Rydberg blockade on a 37-site patch of the kagome lattice, at detuning Δ = 0

37 atoms sit on a triangular grid of spacing 1 (dots are empty):
 .   .   .   1   2   3   .   .   .
   .   .   .   4   .   5   .   6
 .   .   .   7   8   9  10  11   .
   .   .  12   .  13   .  14   .
15  16  17  18  19  20  21  22  23
   .  24   .  25   .  26   .   .
 .  27  28  29  30  31   .   .   .
  32   .  33   .  34   .   .   .
 .   .   .  35  36  37   .   .   .
A radius of 1.3 blockades 58 pairs. No such pair may be doubly excited. In units of half the Rabi frequency, H = −Σ σˣᵢ − Δk on the allowed configurations, where k counts excited atoms and Δ = 0. Bound the lowest energy E₀.

Bounds, including those on Hψ/ψ, ⟨k⟩ and the cliques' levels, are rounded outwards (lower ones down, upper ones up). Widths come from the printed bounds.

Keeping the blockade only inside the cliques {1,2,4}, {3,5}, {6}, {7,12}, {8,9,13}, {10,11,14}, {15}, {16,17,24}, {18,19,25}, {20,21,26}, {22,23}, {27,32}, {28,29,33}, {30,31,34}, {35,36}, {37} enlarges the space, which can only lower the energy. Each clique is then a superatom whose drive grows as √size, with lowest level −√3 > −1.733, −√2 > −1.415 and −√1 = −1, so E₀ ≥ −8×1.733 − 5×1.415 − 3×1 = −23.939. Keeping it inside the larger parts {1…18} and {19…37}, with 3453 and 5060 states, certified diagonalization gives E₀ ≥ −10.332 − 10.768 = −21.1.

Off-diagonal elements are ≤ 0, so E₀ ≥ min Hψ/ψ for any ψ > 0 (Barta). The N(k) configurations with k excitations leave at most F(k) atoms free to be excited. Take ψ = 0.65ᵏ. Then Hψ/ψ (last column) is lowest for an excited set that leaves the most free:
k | N | F | −k/0.65 − 0.65F ≥
0 | 1 | 37 | −24.05
1 | 37 | 35 | −24.29
2 | 608 | 33 | −24.53
3 | 5866 | 31 | −24.77
4 | 37,022 | 29 | −25.01
5 | 161,232 | 26 | −24.6
6 | 498,217 | 24 | −24.84
7 | 1,106,452 | 21 | −24.42
8 | 1,769,631 | 19 | −24.66
9 | 2,023,483 | 16 | −24.25
10 | 1,626,380 | 13 | −23.84
11 | 893,101 | 11 | −24.08
12 | 320,745 | 8 | −23.67
13 | 70,502 | 6 | −23.9
14 | 8524 | 3 | −23.49
15 | 460 | 1 | −23.73
16 | 6 | 0 | −24.62
So this ψ gives E₀ ≥ −25.01. From above, ψ = 0.6ᵏ weights the rows by N×0.36ᵏ, mostly k = 2 (1.7%), k = 3 (5.8%), k = 4 (13.3%), k = 5 (20.8%), k = 6 (23.1%), k = 7 (18.5%), k = 8 (10.6%), k = 9 (4.4%) and k = 10 (1.3%). The unrounded weights give ⟨k⟩ ≥ 5.863, so E₀ ≤ −(2/0.6)⟨k⟩ ≤ −19.54.

Now let ψ be any function of k. Barta gives E₀ ≥ −24.43 if every ratio r(k) = ψ(k+1)/ψ(k) has F(k)r(k) ≤ 24.43 − k/r(k−1). Rounding each down:
  r(0) = 24.43/37 → 0.66027
  r(1) = (24.43 − 1/0.66027)/35 → 0.654727
  r(2) = (24.43 − 2/0.654727)/33 → 0.647736
  r(3) = (24.43 − 3/0.647736)/31 → 0.63866
  then 0.626444, 0.632632, 0.622742, 0.628066, 0.615393, 0.612824, 0.624007, 0.618362, 0.627986, 0.621483, 0.634412, 0.786058
and finally 24.43 − 16/0.786058 ≈ 4.1 ≥ 0. This is a tridiagonal eigenproblem with squared off-diagonals (k+1)F(k) = 37, 70, 99, 124, 145, 156, 168, 168, 171, 160, 143, 132, 104, 84, 45, 16. Rayleigh's upper bound replaces F(k) by its mean (k+1)N(k+1)/N(k), giving 37, 65.7, 86.8, 101, 109, 111, 109, 102, 92.6, 80.4, 66.4, 51.7, 37.1, 23.7, 12.1, 3.34.

Barta's and Rayleigh's bounds, each optimized separately, with parameters counted after symmetry and widths relative to the 19.56 that driving provably gains:
  ψ(k), from the two tridiagonal eigenvalues (16 parameters): [−24.43, −19.56], 25%
The larger parts do better from below, and narrow that to [−21.1, −19.56], 7.9%.

Elsewhere ψ(k) gives [−8.32, −7.66] at Δ = −4, [−43.96, −36.42] at Δ = 2 and [−320.82, −320.16] at Δ = 20. For large Δ the ends approach −16Δ − 16/Δ and −16Δ − 3.34/Δ.